Carrying a lower bound's operators from one geometry to the next: the out-of-plane π electrons of acrylonitrile with its C3–N bond stretched to 2.00 Å

Acrylonitrile (C₃H₃N, SMILES C=CC#N, with its heavy atoms numbered from the left), with its C3–N bond stretched from 1.15 to 2.00 Å. Bond lengths in Å: C1–C2 1.33. We keep 4 electrons in 4 delocalized RHF/6-31G* orbitals, named by their main parts, and freeze the other 24. Filled in the mean field: 1 = p(C1) + p(C2) + p(C3), 2 = p(C1) − p(C3) − p(N). Empty: 3 = p(C1) − p(C3) + p(N), 4 = p(C1) − p(C2) + p(C3).

Let a_p and b_p remove an up and a down electron from orbital p, and E_pq = a_p†a_q + b_p†b_q. Then H = Σ h_pq E_pq + ½ Σ (pq|rs) (E_pq E_rs − δ_qr E_ps) is defined by these rounded integrals, with h_pq = h_qp and (pq|rs) = (qp|rs) = (rs|pq). Any others are set to zero. That can drop small repulsion integrals, apart from their mean field, which we add to h. With that and the rounding, this H is only a model of the active space. Energies are in millihartree.
h11 = −1362, h22 = −1092, h33 = −999, h44 = −967, h12 = −1, h13 = 72, h14 = 49, h23 = −101, h24 = 52, h34 = 1
(11|11) = 400, (11|22) = 281, (11|33) = 257, (11|44) = 410, (22|22) = 325, (22|33) = 352, (22|44) = 286, (33|33) = 419, (33|44) = 264, (44|44) = 444
(12|12) = 71, (13|13) = 46, (14|14) = 91, (23|23) = 148, (24|24) = 55, (34|34) = 65
(11|12) = 33, (11|13) = −24, (11|14) = −42, (11|23) = 82, (11|24) = −25, (11|34) = 32, (22|12) = −32, (22|13) = −9, (22|14) = 17, (22|23) = −25, (22|24) = −12, (22|34) = −34, (33|12) = −47, (33|13) = 3, (33|14) = 16, (33|23) = −90, (33|34) = −56, (44|12) = 46, (44|13) = −14, (44|14) = −46, (44|23) = 85, (44|24) = −16, (44|34) = 48
(12|13) = 39, (12|14) = −10, (12|23) = 30, (12|24) = 40, (12|34) = 64, (13|14) = 17, (13|23) = −26, (13|24) = 48, (13|34) = 32, (14|23) = 22, (14|24) = 25, (14|34) = −3, (23|24) = −20, (23|34) = 44, (24|34) = 37

E₀ is the lowest energy of this finite-basis H for 4 electrons with total spin 0. ⟨H⟩ is linear in the moments γ_pq = ⟨E_pq⟩ and Γ(pq|rs) = ⟨E_pq E_rs⟩ − δ_qr γ_ps, the spin-free one- and two-electron reduced density matrices (RDMs). As H is real, we can take the state to be real, with γ_pq = γ_qp and Γ(pq|rs) = Γ(rs|pq) = Γ(qp|sr). Minimizing ⟨H⟩ over all values of the moments that meet a chosen set of necessary conditions is a semidefinite program, and gives a lower bound (the variational 2-RDM method, or bootstrap).

Our operators are the excitations E_pq, the triplet excitations M_pq = √6 b_p†a_q, the singlet pairs S_pq = b_q a_p + b_p a_q, the triplet pairs T_pq = √6 a_q a_p, the hole pairs S† and T†, and c_p = √2 a_p and c†. The square roots only clear fractions. Averaging a state over all directions of its spin leaves γ and Γ unchanged, so we always do so, for trial states too. Then γ and Γ determine the averages of our operators' products. Normal ordering gives
⟨M_pq†M_rs⟩ = 3δ_pr γ_qs − Γ(qp|rs) − 2Γ(qs|rp)
⟨S_pq†S_rs⟩ = Γ(pr|qs) + Γ(ps|qr)
⟨T_pq†T_rs⟩ = Γ(pr|qs) − Γ(ps|qr)
For holes, add 2δ_pq w_rs + 2δ_rs w_pq − δ_ps w_rq − δ_rq w_ps to each Γ(pq|rs), where w = δ − γ.

The N-representability conditions that we impose are:
- Sum rules, two for the number of electrons and one for the total spin: Σ γ_pp = 4, Σ_r Γ(pq|rr) = 3γ_pq and Σ_r Γ(pr|rq) = 0.
- Box bounds: 0 ≤ γ_pp ≤ 2, 0 ≤ Γ(pp|qq) ≤ 4, and any other γ is within ±1 and Γ within ±2.
- ⟨A†A⟩ ≥ 0 for each single operator A above.
- The square O†O has ⟨O†O⟩ ≥ 0 for every real combination O of the operators in a chosen basis, so that their moment matrix ⟨A†B⟩ is positive semidefinite. It has a block for each type of operator, and the constant 1 counts as type E. Complete blocks give the P (S, T), Q (S†, T†) and G (E, M) conditions.

This H is small enough to diagonalize, so we do that first. To make a trial state, we take the main kets of the exact lowest state, and optimize and round their amplitudes. This trial state, which we don't normalize, gives an upper bound. In its kets, pq creates the singlet pair a_p†b_q† + a_q†b_p†, and pp creates a_p†b_p†.
ψ = 100|11 22⟩ − 57|11 33⟩ + 15|12 34⟩ − 13|22 44⟩ − 11|11 23⟩ + 8|33 44⟩ + 7|14 23⟩ + 5|11 24⟩ − 5|12 33⟩ − 3|22 33⟩
Its energy is U ≈ −3322.473, and its correlation energy, counted from its first ket, is 121. The orbitals hold 1.92, 1.47, 0.53 and 0.08 electrons. By the gap we mean U minus the lower bound, and by a gain or loss a rise or fall of the lower bound. We also solve with complete blocks beforehand, and use that bound and E₀ to judge our progress and decide when to stop.

We start with the operators that act only within orbitals {1, 4} or {2, 3}:
Complete blocks: c, c†
Block E: 1, E11, E14, E22, E23, E32, E33, E41, E44
Block M: M11, M14, M22, M23, M32, M33, M41, M44
Block S: all but S12, S13, S24 and S34
Block S†: all but S12†, S13†, S24† and S34†
Block T: T14, T23
Block T†: T14†, T23†
The bound is then −6369.

At each step we look for single operators or small groups that would rule out the current minimizer, and shortlist them, mainly by cheap estimates that use ψ. We try each candidate by solving again, and keep the one that raises the bound most per operator. Those that we show or work through are picked afterwards: the winner, and a sample that favours large gains and violations. Choices are made before rounding, and ties or very near ties are broken arbitrarily. Gains, losses and computed bounds follow from the rounded gaps, so a very small gain or loss shows as zero. Moments, matrix entries, weights and other diagnostics are each rounded from unrounded values, so they can disagree in the last digits, or show as zero when small. Numbers are computed in floating point unless they are called proved. Proved bounds are rounded outwards, and the windows between them come from the printed numbers, as do percentages. By the minimizer we mean the optimal moments, taken near their analytic centre if they aren't unique.

The dual solution is a certificate: it writes ⟨H⟩ as the bound plus nonnegative terms, such as weighted squares. A term's slack is its value in ψ, so the slacks add up to the gap and show where the bound, or ψ, falls short. In a tight certificate, an operator's square can therefore have a large weight only if the operator nearly annihilates ψ. A certificate's split into squares isn't unique, so squares that we quote in different places can come from different splits.

Step 1. The gap is 3047. We try 33 candidates, and show 9.
(a) The minimizer has Γ(22|24) = −2 (0.07 in ψ; coefficient −24 in ⟨H⟩, counting every term with this moment) and Γ(23|34) = −2 (0.00 in ψ; coefficient 88 in ⟨H⟩). For A = M24, B = M22 and C = M33,
⟨A†A⟩ = 3γ44 − 2Γ(22|44) − Γ(24|42) = 1.20
⟨A†B⟩ = 3γ24 − 3Γ(22|24) = 6, ⟨B†B⟩ = 3γ22 − 3Γ(22|22) = 0.06
⟨A†C⟩ = −2Γ(23|34) − Γ(24|33) = 6, ⟨B†C⟩ = −Γ(22|33) − 2Γ(23|32) = −0.06, ⟨C†C⟩ = 3γ33 − 3Γ(33|33) = 0.07
So O = A − 0.8B − 0.8C has ⟨O†O⟩ = −18, against 0.3 in ψ.
Adding M24 would constrain Γ(12|44), Γ(23|34), Γ(22|34), Γ(14|42) and 8 more, whose box-bound terms have slack 185 + 162 + 136 + 100 + 423 = 1006. It gains 1111.
(b) The minimizer has Γ(11|13) = 2 (−0.02 in ψ; coefficient −48 in ⟨H⟩), γ13 = −0.71 (−0.02 in ψ; coefficient 144 in ⟨H⟩), γ11 = 1.60, γ33 = 0.73, Γ(11|11) = 1.60, Γ(11|33) = 0.66 and Γ(13|31) = −0.32. For O = M11 + 0.9 M13,
⟨O†O⟩ = [3γ11 − 3Γ(11|11)] + 0.81[3γ33 − 2Γ(11|33) − Γ(13|31)] + 1.8[3γ13 − 3Γ(11|13)] = 0.00 + 0.96 − 14.63 = −13.67, against 0.2 in ψ.
Adding M13 would constrain Γ(12|33), Γ(11|34), Γ(13|32), Γ(13|23) and 7 more, whose box-bound terms have slack 180 + 128 + 106 + 100 + 406 = 920. It gains 1049.
Gains from other candidates: E21 → 975; E34 → 1092; E43 → 1000; M12 → 827; M42 → 818; S34 → 687; S34† → 667.
We keep M24. Since M24 takes an electron from the nearly empty orbital 4, it nearly annihilates ψ, and its square averages to only 0.053 there. The new certificate has M24 in the square of M24 + 0.72 M23 − 0.7 M14 − 0.18 M41 + …, with weight 46, and its cross terms with M24 supply all of the coefficient 50 of Γ(14|24) in ⟨H⟩.

In tables, O combines the new operators, and perhaps some already in the basis, so that its square has a negative average at the minimizer.

Step 2. The gap is 1936. We try 36 candidates, and show 8.
Terms with most slack, taking at most one from each block: 204(2 − Γ(33|34)) has 412; 122(2 + Γ(11|12)) has 250.
The off-diagonal moments that lower the minimizer's energy most, relative to ψ, are Γ(33|34) = 2 (−0.02 in ψ; coefficient −112 in ⟨H⟩), Γ(34|44) = −2 (0.00 in ψ; coefficient 96 in ⟨H⟩), Γ(12|33) = 2 (0.08 in ψ; coefficient −94 in ⟨H⟩) and Γ(23|43) = −2 (−0.04 in ψ; coefficient 88 in ⟨H⟩).
add | O | ⟨O†O⟩ | in ψ | gain
E21 | E21 − 0.8 E22 + 0.6 E11 | −6.4 | 1.0 | 699
M12 | M11 − M12 | −16 | 0.2 | 619
M13 | M11 + 0.9 M13 | −11 | 0.2 | 628
M34 | M34 − M44 | −12 | 0.3 | 435
M43 | M43 − M44 | −16 | 1.7 | 609
S12 | S12 − 0.8 S33 − 0.7 S22 | −11 | 1.4 | 370
S12† | S12† + 0.9 S11† | −8.5 | 0.14 | 571
S24† | S24† − 0.7 S11† + 0.7 S33† | −11 | 1.9 | 308
We keep E21.

Steps 3 to 11, showing only what we keep:
step | gap | add | O | ⟨O†O⟩ | in ψ | gain
3 | 1237 | M43 | M44 − 0.9 M43 | −11 | 1.4 | 564
4 | 673 | E13 | E13 − 0.8 E32 − 0.7 E23 | −4.9 | 0.29 | 338
5 | 335 | E34 | E34 + 0.6 E11 − 0.6 E22 | −2.3 | 0.44 | 157
6 | 177.9 | M34 | M34 − 0.8 M32 | −3.5 | 2.5 | 51.8
7 | 126.1 | E42 | E13 + E14 + E42 + 0.7 E41 | −2.3 | 1.6 | 30.2
8 | 95.9 | E12 | E12 − E14 − 0.5 E32 | −1.4 | 0.45 | 38.8
9 | 57.1 | E24 | E14 + E24 | −0.68 | 0.11 | 18.1
10 | 39.0 | E31 | E24 + 0.7 E14 + 0.4 E31 | −0.20 | 0.071 | 19.4
11 | 19.55 | E43 | E12 + 0.5 E43 + 0.3 E44 − 0.2 E33 | −0.091 | 0.024 | 12.91

With 11 operators added, the gap is 6.64. We stop here, and accept this gap against the 3.88 that complete blocks would leave. We try removing each operator in turn, and drop 17 that add little. We keep these, with a gap of 6.86:
Block E: all but E44
Block M: all but M12, M13, M21, M31, M42, M43 and M44
Block S: S11, S22, S23, S33, S44
Block S†: S11†, S22†, S23†, S33†, S44†

The sum-of-squares certificate for the conditions that we chose, rounded to rational numbers and verified in exact arithmetic, proves E₀ ≥ −3329.34. These are some of its main squares:
weight | operator | slack
169 | E14 + 0.35 E22 + 0.33 E33 − 0.67 + … | 1.3
121 | E33 + 0.78 E22 − 0.76 E23 − 1.86 + … | 0.5
98 | E24 + 0.57 E34 + 0.41 E12 + 0.4 E13 + … | 1.3
51 | E12 + 0.81 E13 − 0.39 E23 + 0.4 + … | 0.9
The sum E22 + E33 counts the electrons in orbital 2 and orbital 3 together, and that number fluctuates much less than its parts: its variance is 0.0094 in ψ, against 0.71 for E22 alone.
The sum E22 + E33 counts the electrons in orbital 2 and orbital 3 together, and that number fluctuates much less than its parts: its variance is 0.0094 in ψ, against 0.71 for E33 alone.
Since E24 takes an electron from the nearly empty orbital 4, it nearly annihilates ψ, and its square averages to only 0.082 there.

With the trial state, we have proved −3329.34 ≤ E₀ ≤ −3322.47, a window of 6.87, or 5.7% of ψ's correlation energy. Our earlier diagonalization gave E₀ ≈ −3324.21, so the lower bound is off by 5.13 and the upper by 1.74.

The next geometry: the out-of-plane π electrons of acrylonitrile with its C3–N bond stretched to 1.65 Å. The orbitals are now 1 = p(C1) + p(C2) + p(C3), 2 = p(C1) − p(C3) − p(N), 3 = p(C1) − p(C2) − p(C3) + p(N), 4 = p(C1) − p(C2) + p(C3) − p(N). We number each geometry's orbitals to match the last as well as we can, by their names, integrals and mean-field density, and carry each operator over by those numbers. H now has these integrals:
h11 = −1346, h22 = −1175, h33 = −1080, h44 = −951, h12 = 9, h13 = 76, h14 = 33, h23 = −16, h24 = 45, h34 = 37
(11|11) = 390, (11|22) = 273, (11|33) = 312, (11|44) = 393, (22|22) = 375, (22|33) = 353, (22|44) = 291, (33|33) = 366, (33|44) = 333, (44|44) = 417
(12|12) = 74, (13|13) = 68, (14|14) = 81, (23|23) = 123, (24|24) = 56, (34|34) = 110
(11|12) = 46, (11|13) = −29, (11|14) = −34, (11|23) = 56, (11|24) = −37, (11|34) = 40, (22|12) = −55, (22|13) = 2, (22|14) = 5, (22|23) = −69, (22|24) = 13, (22|34) = −65, (33|12) = −27, (33|13) = −2, (33|14) = 19, (33|23) = −19, (33|24) = 6, (33|34) = −35, (44|12) = 37, (44|13) = −31, (44|14) = −32, (44|23) = 53, (44|24) = −39, (44|34) = 34
(12|13) = 27, (12|14) = −16, (12|23) = 51, (12|24) = 9, (12|34) = 86, (13|14) = 22, (13|23) = −18, (13|24) = 57, (13|34) = 42, (14|23) = 34, (14|24) = 19, (14|34) = −12, (23|24) = −36, (23|34) = 56, (24|34) = 22

As before, we first diagonalize H, solve with complete blocks, and make a trial state:
ψ = 200|11 22⟩ − 74|11 33⟩ + 26|12 34⟩ − 22|22 44⟩ − 14|22 33⟩ + 13|11 23⟩ + 13|11 34⟩ + 13|33 44⟩ − 9|11 44⟩ + 9|14 23⟩ − 7|12 33⟩ − 5|22 34⟩ − 3|13 44⟩ + 2|12 44⟩ − 2|23 44⟩ + 2|24 33⟩
Its energy is U ≈ −3424.508, and its correlation energy, counted from its first ket, is 92. The orbitals hold 1.92, 1.70, 0.30 and 0.08 electrons.

With the same 35 operators, the bound is −3433.19 and the gap is 8.68. This is what removing some of them would lose, for the last H and for this one:
operator | loss before | loss now
1 | 33.1 | 19.75
E24 | 154.6 | 183.2
E33 | 237.5 | 74.6
E43 | 16.68 | 26.9
M24 | 1.51 | 1.09
M33 | 0.82 | 0.65
S11 | 1.07 | 1.61

If a square averages to −v at the minimizer, forcing it up to zero should raise the bound by about kv²/2, where k is its stiffness. A new operator often gains more than that, since it allows other squares too. One extra solve gives the stiffness of every square: 1/k = gᵀ(∇²Φ)⁻¹g, where g is the gradient of that average with respect to the independent moments, and Φ = −μ Σ log det is the interior-point solver's barrier, summed over the blocks and scalar inequalities, at the central path's point with μ = gap/200. These estimates can be a poor guide, so we leave them out at steps where box bounds account for much of the gap.

Step 1. The gap is 8.68. We try 22 candidates, and show 9.
Off the diagonal, the energy is lowered most by Γ(12|23) = −0.08 (−0.01 in ψ; coefficient 102 in ⟨H⟩), Γ(13|13) = −0.22 (−0.12 in ψ; coefficient 68 in ⟨H⟩) and Γ(11|23) = 0.07 (0.13 in ψ; coefficient 112 in ⟨H⟩).
add | lowest eigenvector of the enlarged matrix | eigenvalue −v | eigenvector's square in ψ | k | kv²/2 | gain
M13 | 0.7 M13 − 0.4 M22 + 0.4 M33 − 0.2 M23 + … | −0.17 | 0.12 | 17 | 0.25 | 0.48
M13, M31, M42 | 0.7 M13 + 0.4 M24 − 0.4 M23 + 0.2 M14 + … | −0.36 | 0.051 | 21 | 1.4 | 2.80
M31 | 0.8 M24 + 0.4 M14 − 0.2 M33 − 0.1 M31 + … | −0.078 | 0.053 | 370 | 1.1 | 0.83
S12 | 0.6 S23 + 0.6 S44 − 0.5 S33 + 0.2 S12 + … | −0.029 | 0.040 | 210 | 0.09 | 0.13
S12, S34 | 0.8 S34 + 0.4 S44 + 0.3 S23 − 0.3 S33 + … | −0.11 | 0.009 | 210 | 1.3 | 2.03
S14 | 0.7 S14 + 0.6 S33 − 0.4 S23 + 0.2 S22 + … | −0.015 | 0.024 | 660 | 0.07 | 0.14
S12† | 0.7 S23† + 0.7 S12† − 0.2 S11† − 0.1 S22† + … | −0.086 | 0.057 | 90 | 0.33 | 0.54
S12†, S34† | 0.7 S12† + 0.4 S23† − 0.4 S22† + 0.3 S34† + … | −0.17 | 0.007 | 80 | 1.2 | 2.49
T13, T14, T23 | 0.8 T14 + 0.6 T23 + 0.1 T13 | −0.053 | 0.033 | 810 | 1.1 | 0.94
We keep S12† and S34†. To see why S12† and S34† go together, note that S12†|12 34⟩ = −2 S34†|11 22⟩ and S12†|14 23⟩ = S34†|11 22⟩. In ψ, |12 34⟩, |14 23⟩ and |11 22⟩ have amplitudes 26, 9 and 200, so they cancel in S12† + 0.21 S34†. Its square averages to 0.0067 in ψ, against 0.087 for S12† alone. The new certificate has S34† in the square of S12† + 0.72 S23† − 0.65 S22† + 0.36 S34† + …, with weight 17, and its cross terms with S34† supply −16 of the coefficient −72 of Γ(23|24) in ⟨H⟩.

With 2 operators added, the gap is 6.19. We stop here, and accept this gap against the 2.522 that complete blocks would leave. We try removing each operator in turn, and drop M24, M33 and M34, which add little. The gap is then 6.36.

The sum-of-squares certificate for the conditions that we chose, rounded to rational numbers and verified in exact arithmetic, proves E₀ ≥ −3430.87. These are some of its main squares:
weight | operator | slack
142 | E14 + 0.36 E33 + 0.32 E22 − 0.87 + … | 0.9
127 | E34 + 0.54 E12 − 0.41 E22 + 0.58 + … | 1.2
85 | E13 + 0.4 E12 − 0.39 E23 + 0.36 E24 + … | 1.1
55 | E24 + 0.82 E22 − 0.78 E23 − 1.91 + … | 0.8
The sum E22 + E33 counts the electrons in orbital 2 and orbital 3 together, and that number fluctuates much less than its parts: its variance is 0.033 in ψ, against 0.45 for E33 alone.

With the trial state, we have proved −3430.87 ≤ E₀ ≤ −3424.50, a window of 6.37, or 6.9% of ψ's correlation energy. Our earlier diagonalization gave E₀ ≈ −3424.66, so the lower bound is off by 6.21 and the upper by 0.16.

The next geometry: the out-of-plane π electrons of acrylonitrile with its C3–N bond stretched to 1.35 Å. The orbitals are now 1 = p(C1) + p(C2) + p(C3) + p(N), 2 = p(C1) + p(C2) − p(C3) − p(N), 3 = p(C1) − p(C2) − p(C3) + p(N), 4 = p(C1) − p(C2) + p(C3) − p(N). H now has these integrals:
h11 = −1389, h22 = −1258, h33 = −1072, h44 = −967, h12 = 22, h13 = 81, h14 = 3, h23 = 27, h24 = 51, h34 = 49
(11|11) = 360, (11|22) = 329, (11|33) = 340, (11|44) = 374, (22|22) = 350, (22|33) = 341, (22|44) = 345, (33|33) = 365, (33|44) = 361, (44|44) = 407
(12|12) = 122, (13|13) = 78, (14|14) = 68, (23|23) = 93, (24|24) = 75, (34|34) = 134
(11|12) = 10, (11|13) = −40, (11|14) = −6, (11|24) = −40, (22|12) = −33, (22|13) = 12, (22|14) = −10, (22|23) = −31, (22|24) = 13, (22|34) = −33, (33|12) = 4, (33|13) = 9, (33|14) = 6, (33|23) = 8, (33|24) = 9, (33|34) = 4, (44|13) = −45, (44|14) = −4, (44|23) = −4, (44|24) = −45, (44|34) = −11
(12|13) = −3, (12|14) = −17, (12|23) = 66, (12|24) = −22, (12|34) = 121, (13|23) = −2, (13|24) = 72, (13|34) = 10, (14|23) = 51, (14|34) = −19, (23|24) = −17, (23|34) = 67, (24|34) = −11

As before, we first diagonalize H, solve with complete blocks, and make a trial state:
ψ = 200|11 22⟩ − 42|11 33⟩ + 23|12 34⟩ − 18|22 33⟩ − 16|22 44⟩ − 14|11 44⟩ + 9|33 44⟩ + 6|11 23⟩ + 6|14 23⟩ + 5|11 34⟩ − 2|13 44⟩ + 2|24 33⟩ − |23 44⟩
Its energy is U ≈ −3576.527, and its correlation energy, counted from its first ket, is 65. The orbitals hold 1.93, 1.87, 0.14 and 0.06 electrons.

With the same 34 operators, the bound is −3585.00 and the gap is 8.47. This is what removing some of them would lose, for the last H and for this one:
operator | loss before | loss now
E13 | 205.7 | 277.6
E14 | 169.0 | 97.6
E21 | 16.61 | 15.49
S23 | 1.21 | 0.09
S44 | 1.87 | 0.61
S11† | 3.93 | 1.70
S33† | 2.53 | 2.07
S34† | 2.90 | 4.11

Step 1. The gap is 8.47. We try 24 candidates, and show 8.
(a) The minimizer has Γ(11|22) = 3.725 (3.64 in ψ), γ11 = 1.92, γ22 = 1.880, Γ(12|12) = 0.061 and Γ(12|21) = −1.81. For O = M12 + 0.7 M21,
⟨O†O⟩ = [3γ22 − 2Γ(11|22) − Γ(12|21)] + 0.49[3γ11 − 2Γ(11|22) − Γ(12|21)] − 4.2Γ(12|12) = 0.00 + 0.06 − 0.26 = −0.20, against 0.037 in ψ.
Adding M12 and M21 would give the enlarged matrix the lowest eigenvalue −0.14, whose eigenvector's square has stiffness 470, which suggests a gain of 4.6. They gain 3.63, and separately they gain 0.42 and 0.11.
(b) The minimizer has Γ(11|13) = 0.04 (0.00 in ψ; coefficient −80 in ⟨H⟩) and Γ(11|33) = 0.11 (0.20 in ψ). For A = S11†, B = S13† and C = S22†,
⟨A†A⟩ = 4 − 4γ11 + 2Γ(11|11) = 0.094
⟨A†B⟩ = −2γ13 + 2Γ(11|13) = 0.046, ⟨B†B⟩ = 2 − γ11 − γ33 + Γ(11|33) + Γ(13|31) = 0.029
⟨A†C⟩ = 2Γ(12|12) = 0.121, ⟨B†C⟩ = 2Γ(12|32) = 0.001, ⟨C†C⟩ = 4 − 4γ22 + 2Γ(22|22) = 0.17
So O = A − 0.9B − 0.6C has ⟨O†O⟩ = −0.048, against 0.054 in ψ.
Adding S13† would give eigenvalue −0.029 and stiffness 760, so we expect 0.32. It gains 0.46.
(c) The minimizer has Γ(13|42) = 0.065 (0.041 in ψ; coefficient 144 in ⟨H⟩), Γ(22|33) = 0.040 (0.070 in ψ), Γ(11|44) = 0.033 (0.059 in ψ), Γ(12|43) = −0.053, Γ(14|41) = −0.03 and Γ(23|32) = −0.03. For O = T14 + T23,
⟨O†O⟩ = [Γ(11|44) − Γ(14|41)] + [Γ(22|33) − Γ(23|32)] + 2[Γ(12|43) − Γ(13|42)] = 0.063 + 0.070 − 0.236 = −0.103, against 0.020 in ψ.
Adding T14 and T23 would give eigenvalue −0.047 and stiffness 970, so we expect 1.1. They gain 1.15.
Gains from other candidates: M12 → 0.42; M12, M21 and M34 → 4.08; M43 → 0.06; S24 → 0.31; S14† → 0.53.
We keep M12 and M21. The new certificate has M21 in the square of M12 + 0.55 M21 − 0.09 M14 + 0.09 M11 + …, with weight 29.

With 2 operators added, the gap is 4.84. We stop here, and accept this gap against the 2.010 that complete blocks would leave. We try removing each operator in turn, and drop S23, which adds little. The gap is then 4.88.

The sum-of-squares certificate for the conditions that we chose, rounded to rational numbers and verified in exact arithmetic, proves E₀ ≥ −3581.41. These are some of its main squares:
weight | operator | slack
139 | E34 + 0.66 E12 + 0.58 E21 + 0.43 E23 + … | 0.70
119 | E24 + 0.57 E13 + 0.46 E33 − 0.97 + … | 0.88
106 | S12† + 0.2 S34† + 0.17 S23† + 0.08 S11† + … | 0.04
31 | S22† + 0.9 S11† + 0.3 S33† + 0.18 S44† + … | 0.27
Note that S12†|12 34⟩ = −2 S34†|11 22⟩ and S12†|14 23⟩ = S34†|11 22⟩. In ψ, |12 34⟩, |14 23⟩ and |11 22⟩ have amplitudes 23, 6 and 200, so they cancel in S12† + 0.2 S34†. Its square averages to 0.00060 in ψ, against 0.076 for S12† alone.

With the trial state, we have proved −3581.41 ≤ E₀ ≤ −3576.52, a window of 4.89, or 7.5% of ψ's correlation energy. Our earlier diagonalization gave E₀ ≈ −3576.74, so the lower bound is off by 4.67 and the upper by 0.22.

Here is a summary, with the gap that each H has if we give it the final basis, or complete blocks:
C3–N in Å | gap at first | added | dropped | kept | gap then | with the final basis | with complete blocks
2 | 3047 | 11 | 17 | 35 | 6.86 | 9.69 | 3.88
1.65 | 8.68 | 2 | 3 | 34 | 6.36 | 6.47 | 2.522
1.35 | 8.47 | 2 | 1 | 35 | 4.88 | 4.88 | 2.010